Local energies of the spin-½ Heisenberg distorted diamond chain

Each cell n ∈ ℤ has spins aₙ, bₙ and cₙ of length ½ (ħ = 1), and

H = Σₙ [−aₙ·bₙ − cₙ·aₙ₊₁ + 0.5 bₙ·cₙ + 2 (aₙ·cₙ + bₙ·aₙ₊₁)].

Bound the ground-state energy per cell, e, by Barta's inequality with Jastrow functions.

Bounds are rounded outwards (lower ones down, upper ones and ⟨H⟩ up). Gaps come from the printed bounds.

Turning a₁, b₁, c₂, a₃, b₃, c₄, … by π about z leaves no positive off-diagonal element. The ground state is then nonnegative, so for any ψ > 0, e is an average of the local energy Hψ/ψ per cell over configurations, and at least its minimum. A pattern lists the sites in the order a₁, b₁, c₁, a₂, … and repeats.

For ψ = 1 the local energy is 0.625 on ↑↑↑, −1.875 on ↑↑↓, −3.375 on ↑↓↓, −0.625 on ↑↑↑↑↑↓, −2.625 on ↑↑↑↓↓↑ and −3.875 on ↑↑↓↓↓↑, and a search of all patterns finds nothing lower than −3.875.

For ψ = Πₙ u^(2 (aᶻₙbᶻₙ + cᶻₙaᶻₙ₊₁)) v^(2 bᶻₙcᶻₙ), lowering aᶻₙ and raising bᶻₙ multiplies ψ by u^(−2cᶻₙ₋₁) v^(2cᶻₙ); lowering cᶻₙ and raising aᶻₙ₊₁, by u^(2bᶻₙ₊₁) v^(−2bᶻₙ); lowering bᶻₙ and raising cᶻₙ, by u^(−2aᶻₙ + 2aᶻₙ₊₁); lowering aᶻₙ and raising cᶻₙ, by u^(−2cᶻₙ₋₁ − 2bᶻₙ + 2aᶻₙ₊₁) v^(2bᶻₙ); lowering bᶻₙ and raising aᶻₙ₊₁, by u^(−2aᶻₙ + 2cᶻₙ + 2bᶻₙ₊₁) v^(−2cᶻₙ) (with the values before the move).

pattern | local energy | at u = 9/7, v = 9/5
↑↑↑ | 0.625 | 0.6250
↑↑↓ | −0.375 − 0.5u⁻¹v − uv | −3.3893
↑↓↓ | −0.375 − uv⁻¹ − 2u³v⁻¹ | −3.4508
↑↑↑↑↑↓ | 0.125 − 0.75u⁻¹v | −0.9250
↑↑↓↓↓↑ | −1.625 − 2u⁻³v − 0.25u⁻² | −3.4701

Each piece of the local energy depends on at most five consecutive spins, so a configuration is a path through overlapping words, and the lowest is a cycle. The table shows a few, including the lowest from a search of them all, the pattern ↑↑↓↓↓↑, so e ≥ −3.4701.

For ψ = Πₙ u^(2 (aᶻₙbᶻₙ + cᶻₙaᶻₙ₊₁)) v^(2 (aᶻₙcᶻₙ + bᶻₙaᶻₙ₊₁)) w^(2 bᶻₙcᶻₙ) t^(2 cᶻₙbᶻₙ₊₁), lowering aᶻₙ and raising bᶻₙ multiplies ψ by u^(−2cᶻₙ₋₁) v^(−2bᶻₙ₋₁ − 2cᶻₙ + 2aᶻₙ₊₁) w^(2cᶻₙ) t^(2cᶻₙ₋₁); lowering cᶻₙ and raising aᶻₙ₊₁, by u^(2bᶻₙ₊₁) v^(−2aᶻₙ + 2bᶻₙ + 2cᶻₙ₊₁) w^(−2bᶻₙ) t^(−2bᶻₙ₊₁); lowering bᶻₙ and raising cᶻₙ, by u^(−2aᶻₙ + 2aᶻₙ₊₁) v^(2aᶻₙ − 2aᶻₙ₊₁) t^(−2cᶻₙ₋₁ + 2bᶻₙ₊₁); lowering aᶻₙ and raising cᶻₙ, by u^(−2cᶻₙ₋₁ − 2bᶻₙ + 2aᶻₙ₊₁) v^(−2bᶻₙ₋₁) w^(2bᶻₙ) t^(2bᶻₙ₊₁); lowering bᶻₙ and raising aᶻₙ₊₁, by u^(−2aᶻₙ + 2cᶻₙ + 2bᶻₙ₊₁) v^(2cᶻₙ₊₁) w^(−2cᶻₙ) t^(−2cᶻₙ₋₁).

pattern | local energy | at u = 25/24, v = 15/23, w = 15/17, t = 25/23
↑↑↑ | 0.625 | 0.6250
↑↑↓ | −0.125 − 0.5u⁻¹vwt − 0.25t² − uv⁻¹wt | −2.2525
↑↓↓ | −0.375 − uv³w⁻¹t⁻¹ − 2u³vw⁻¹t⁻¹ | −2.2135
↑↑↑↑↑↓ | 0.125 − 0.75u⁻¹v⁻¹wt | −0.9338
↑↑↓↓↑↓ | −0.125 − 0.125(u⁻²v²t² + u²v⁻²t²) − 1.5u⁻¹v⁻¹wt | −2.6773
↑↑↓↓↓↑ | −1.625 − 2u⁻³vwt⁻¹ − 0.25u⁻²v²t⁻² | −2.6447
↑↑↑↓↑↓↑↓↓↓↑↑↓↓↓↑↓↑↓↑↑↑↓↓ | 0.3125 − 0.25(u⁻¹vw⁻¹t + uv⁻¹w⁻¹t⁻¹ + uv⁻¹wt⁻¹) − uv⁻¹w⁻¹t − 0.0625u²v⁻²t⁻² | −2.72335

With words of seven spins, the search finds no cycle below the pattern ↑↑↑↓↑↓↑↓↓↓↑↑↓↓↓↑↓↑↓↑↑↑↓↓, so e ≥ −2.7234.

A matrix-product state of bond dimension 32 gives e ≤ −2.434. Each row below optimizes one factor for every product of z components of its type and of even degree. Distances count places in the order above. The factors printed above were simplified, so a row of the same type can do better. A gap is the distance to −2.434 as a fraction of |e| ≈ 2.434.

products | factors | e ≥ | gap | some lowest patterns | ⟨H⟩ in ψ | time
pairs, distance ≤ 1 | 3 | −3.458 | 42% | ↑↑↓, ↓↑↑, ↓↑↓ | −1.040 | 0.03 s
pairs, distance ≤ 2 | 6 | −2.680 | 10% | ↑↑↓↓↑↓, ↑↑↓↓↓↑, ↑↑↓↓↑↑↓↑↓↑↓↓ | −2.210 | 0.04 s
pairs, distance ≤ 3 | 9 | −2.580 | 6.0% | ↑↑↑↓↓↓, ↑↑↓↑↓↓, ↑↑↓↓↑↓ | −2.279 | 0.05 s
pairs, distance ≤ 4 | 12 | −2.556 | 5.0% | ↑↑↓↑↓↓, ↑↑↓↓↑↓, ↑↑↓↓↓↑ | −2.320 | 0.1 s
pairs, distance ≤ 5 | 15 | −2.544 | 4.5% | ↑↑↓↓↑↓, ↑↑↓↓↓↑, ↑↑↓↓↑↑↓↓↑ | −2.323 | 0.7 s
degree ≤ 4, distance ≤ 3 | 12 | −2.576 | 5.8% | ↑↑↑↓↓↓, ↑↑↓↑↓↓, ↑↑↓↓↑↓ | −2.271 | 0.2 s
degree ≤ 4, distance ≤ 4 | 24 | −2.542 | 4.4% | ↑↑↑↓↓↓, ↑↑↓↓↑↓, ↑↑↓↓↓↑ | −2.246 | 0.5 s

So local energies and that state give −2.542 ≤ e ≤ −2.434. The lower bound comes from the optimized factors of the row “degree ≤ 4, distance ≤ 4”, by a separate certificate that is not printed. For comparison, locally translation-invariant density matrices on eleven spins give e ≥ −2.467 (1 s), a gap of 0.033, which is 3.3 times narrower than the 0.108 of local energies. Altogether, with those density matrices, −2.467 ≤ e ≤ −2.434.